Order of two Bloch levels at k = (1/2, 1/2, 0) in a base-centred orthorhombic lattice with space group Cmcm

A particle in the infinite continuum has H = −∇² + V, with

V = 8 C₁ + 2.5 C₂
C₁ = cos x sin y sin z
C₂ = cos 3x cos y

The coordinates are the phases bᵢ·r of the conventional cell's reciprocal basis, so ∇² = ∂x² + 1.5∂y² + 2∂z², with energies in units of ħ²b₁²/2m. Reciprocal vectors G = (h, j, l) have integer entries with h + j even, and |G|² = h² + 1.5j² + 2l².

At Bloch vector k = (1/2, 1/2, 0), sector A is even under (x, y, z) → (−x, −y, −z) and (x, y, −z + π). Sector B is even under (x, y, −z + π), and odd under (−x, −y, z + π). Bound their lowest levels, E_A and E_B, and Δ = E_B − E_A.

Bounds are rounded outwards (lower ones down, upper ones up), and each term in a sum's upper bound is rounded up. Percentages, and bounds on Δ for this V, come from the printed numbers.

Term by term V ≥ −(8×1 + 2.5×1) = −10.5, and subdividing the cell proves V ≥ v = −8.39.

Sector A has symmetrized waves of kinetic energy 0.625, 2.625, 2.625, …, of which nine are needed.

function | kinetic energy t | mean square
f₁ = cos(x/2 + y/2) | 0.625 | 1/2
f₂ = sin(x/2 + y/2) sin z | 2.625 | 1/4
f₃ = sin(3x/2 − y/2) sin z | 4.625 | 1/4
f₄ = sin(x/2 − 3y/2) sin z | 5.625 | 1/4
f₅ = cos(5x/2 + y/2) | 6.625 | 1/2
f₆ = sin(3x/2 + 3y/2) sin z | 7.625 | 1/4
f₇ = cos(5x/2 − 3y/2) | 9.625 | 1/2
f₈ = cos(7x/2 − y/2) | 12.625 | 1/2
f₉ = cos(7x/2 + 3y/2) | 15.625 | 1/2

C₁f₁ = (1/4) f₂ − (1/4) f₃ − (1/4) f₄ + (1/4) f₆
C₂f₁ = (1/4) f₅ + (1/4) f₇ + (1/4) f₈ + (1/4) f₉
Vf₁ = 2 f₂ − 2 f₃ − 2 f₄ + 0.625 f₅ + 2 f₆ + 0.625 f₇ + 0.625 f₈ + 0.625 f₉

So f₁ has energy θ = 0.625, and squared couplings (after normalization) w₂ = 2²/2 = 2, w₃ = 2²/2 = 2, w₄ = 2²/2 = 2, w₅ = 0.625² = 0.390625, w₆ = 2²/2 = 2, w₇ = 0.625² = 0.390625, w₈ = 0.625² = 0.390625 and w₉ = 0.625² = 0.390625. Orthogonal to f₁, H ≥ t + v ≥ 2.625 − 8.39 = −5.765. By the Schur complement, any E below −5.765 with Σ w/(t + v − E) ≤ θ − E is a lower bound. At E = −6.19 the sum is 2/0.425 + 2/2.425 + 2/3.425 + 0.390625/4.425 + 2/5.425 + 0.390625/7.425 + 0.390625/10.425 + 0.390625/13.425 ≤ 4.706 + 0.825 + 0.584 + 0.089 + 0.369 + 0.053 + 0.038 + 0.030 = 6.694, and θ − E = 6.815, so E_A ≥ −6.19. Temple's inequality gives nothing from f₁, since −5.765, the bound on the sector's second level, doesn't exceed θ. V averages 0 in f₂, so f₁ + u f₂ has energy (0.625 + 2 u + 1.3125 u²)/(1 + 0.5 u²), and u = −0.73 gives E_A ≤ −0.10.

Sector B starts at t = 0.625, 2.625, 2.625, …, of which nine are needed.

function | t | mean square
g₁ = sin(x/2 + y/2) | 0.625 | 1/2
g₂ = cos(x/2 + y/2) sin z | 2.625 | 1/4
g₃ = cos(3x/2 − y/2) sin z | 4.625 | 1/4
g₄ = cos(x/2 − 3y/2) sin z | 5.625 | 1/4
g₅ = sin(5x/2 + y/2) | 6.625 | 1/2
g₆ = cos(3x/2 + 3y/2) sin z | 7.625 | 1/4
g₇ = sin(5x/2 − 3y/2) | 9.625 | 1/2
g₈ = sin(7x/2 − y/2) | 12.625 | 1/2
g₉ = sin(7x/2 + 3y/2) | 15.625 | 1/2

C₁g₁ = (1/4) g₂ + (1/4) g₃ − (1/4) g₄ − (1/4) g₆
C₂g₁ = −(1/4) g₅ − (1/4) g₇ + (1/4) g₈ + (1/4) g₉
Vg₁ = 2 g₂ + 2 g₃ − 2 g₄ − 0.625 g₅ − 2 g₆ − 0.625 g₇ + 0.625 g₈ + 0.625 g₉

Here θ = 0.625, and w₂ = 2²/2 = 2, w₃ = 2²/2 = 2, w₄ = 2²/2 = 2, w₅ = 0.625² = 0.390625, w₆ = 2²/2 = 2, w₇ = 0.625² = 0.390625, w₈ = 0.625² = 0.390625 and w₉ = 0.625² = 0.390625. E must stay below 2.625 − 8.39 = −5.765. At E = −6.19 the sum is 2/0.425 + 2/2.425 + 2/3.425 + 0.390625/4.425 + 2/5.425 + 0.390625/7.425 + 0.390625/10.425 + 0.390625/13.425 ≤ 4.706 + 0.825 + 0.584 + 0.089 + 0.369 + 0.053 + 0.038 + 0.030 = 6.694, and θ − E = 6.815, so E_B ≥ −6.19. Temple fails, as −5.765 ≤ θ. V averages 0 in g₂, so g₁ + u g₂ has energy (0.625 + 2 u + 1.3125 u²)/(1 + 0.5 u²), and u = −0.73 gives E_B ≤ −0.10.

So far −6.09 ≤ Δ ≤ 6.09, which leaves the order open. Now let P project on a sector's n functions of least kinetic energy, listed above or not. Ritz's upper bound ignores the rest. Schur's lower bound keeps the couplings to them, but lowers V to −8.39 among them. Aronszajn's lowers W = V + 8.39 ≥ 0 to WP(PWP)⁻¹PW, and also bounds the second level, which Temple's inequality needs.

sector | n | Ritz (upper) | Schur | Aronszajn | Temple | (upper − best lower)/splitting | time
A | 1 | 0.63 | −6.19 | −5.85 | no bound | 1.4×10⁴% | 5 ms
A | 3 | −0.24 | −5.19 | −4.82 | no bound | 1.0×10⁴% | 5 ms
A | 7 | −1.19 | −2.70 | −2.39 | no bound | 2682% | 6 ms
A | 18 | −1.63 | −1.87 | −1.84 | −2.54 | 469% | 6 ms
A | 41 | −1.750 | −1.766 | −1.765 | −1.866 | 34% | 10 ms
A | 91 | −1.76150 | −1.76170 | −1.76169 | −1.76426 | 0.42% | 24 ms
A | 203 | −1.76166250 | −1.76166300 | −1.76166300 | −1.76167622 | 0.0011% | 84 ms
B | 1 | 0.63 | −6.19 | −5.85 | no bound | 1.4×10⁴% | 4 ms
B | 3 | −0.32 | −5.16 | −4.82 | no bound | 1.0×10⁴% | 5 ms
B | 7 | −1.14 | −3.05 | −2.62 | no bound | 3307% | 5 ms
B | 18 | −1.69 | −1.90 | −1.87 | −2.49 | 402% | 6 ms
B | 41 | −1.795 | −1.811 | −1.810 | −1.912 | 34% | 10 ms
B | 91 | −1.80619 | −1.80646 | −1.80645 | −1.81010 | 0.58% | 25 ms
B | 203 | −1.80641353 | −1.80641409 | −1.80641409 | −1.80642934 | 0.0013% | 85 ms

Hence −0.04475159 ≤ Δ ≤ −0.04475053, and B is lower. The table's percentages take the splitting as 0.04475106. Among all the levels at this k (uncertified), E_A is band 2 and E_B is band 1.

First-order perturbation theory gives Δ = 0, missing the splitting. Second order gives 0.625 − 2/2 − 2/4 − 2/5 − 0.390625/6 − 2/7 − 0.390625/9 − 0.390625/12 − 0.390625/15 ≈ −1.7278 for A, which is provably too high, by about 76% of |Δ|. For B it gives 0.625 − 2/2 − 2/4 − 2/5 − 0.390625/6 − 2/7 − 0.390625/9 − 0.390625/12 − 0.390625/15 ≈ −1.7278, which is provably too high, by about 176% of |Δ|.

By Hellmann–Feynman, ⟨C⟩ is a level's slope in that term's amplitude. Every term has mean 0 in f₁ and g₁. The means in the converged states are uncertified.

term | mean in state A | in state B
C₁ | −0.52 | −0.52
C₂ | −0.06 | −0.08

Removing any one term leaves a proved |Δ| ≤ 0.000001.